Delsarte–Yudin bounds for 45 pure states on ℂP⁴ with the exponential repulsion exp(−5r)

N = 45 pure states of a system with 5 levels act as classical particles. Unit vectors x and y have the distance r = √(1 − |⟨x,y⟩|²). The energy E sums exp(−5r) over all 990 pairs, and E₀ is its minimum.

Bounds are rounded outwards (lower ones down, upper ones up). Gaps come from the printed bounds.

Write exp(−5r) as f(t), with t = |⟨x,y⟩|². The zonal polynomials of ℂP⁴ are P₁ = (5t − 1)/4, P₂ = (21t² − 12t + 1)/10, P₃ = (84t³ − 84t² + 21t − 1)/20, P₄ = (330t⁴ − 480t³ + 216t² − 32t + 1)/35, … By the addition theorem, each structure factor S_k = 1 + (2/45) Σ_pairs P_k(t) is a sum of squares. For h = Σ c_k P_k,
E = 1012.5 c₀ − 22.5 h(1) + Σ_pairs (f − h) + 22.5 Σ_(k≥1) c_k S_k,
so E₀ ≥ 1012.5 c₀ − 22.5 h(1) if h ≤ f and c₁, c₂, … ≥ 0.

Where should h touch f? The uniform moments are ⟨t^j⟩ = 1/5, 1/15, 1/35, … If S₁ to S_m vanished, a particle's 44 partners would have Σ t^j = 45⟨t^j⟩ − 1 = 8, 2, 2/7, … up to j = m. Rule m, the Gauss or Radau quadrature for these sums, puts w partners at each root t of a polynomial. As f's derivatives are nonnegative, its Hermite interpolant there is an h ≤ f. Each has c_k ≥ 0, and proves E₀ ≥ 22.5 Σ w f. The last column is the rule's own 1 + Σ w P_(m+1)(t), which no real configuration can make negative. All entries are calculated from the unrounded t and w.
m | polynomial | t (w) | f(t) | lower bound | S_(m+1)
1 | 11t − 2 | 2/11 (44) | 0.01086 | 10.751 | −1.1
2 | t(4t − 1) | 0 (12), 1/4 (32) | 0.006738, 0.01317 | 11.29867573 | 0.90
At m = 3, 14t² + 2t − 1 has a root outside (0, 1). Rule 2 has S₄ = 1.6, S₅ = 0.50, S₆ = 1.2, S₇ = 0.97, S₈ = 0.99, and nothing negative up to k = 14, so by duality those degrees add nothing.

The best of 1000 numerical descents has, numerically, the same distances around every particle. Its pairs lie at t = 0 (×270), 1/4 (×720), where f = 0.006738, 0.01317. Its verified energy gives 11.29867573 ≤ E₀ ≤ 11.29867574. Random positions average 13.629, so the correlation energy (the amount that the upper bound saves) is 2.330. Relative to the correlation energy, the gap is 24% at degree 1 and under 10⁻⁵% at 2.

This configuration is thus optimal to the accuracy shown. Numerically it has S₁ = 0, S₂ = 0, S₃ = 0.900, S₄ = 1.61.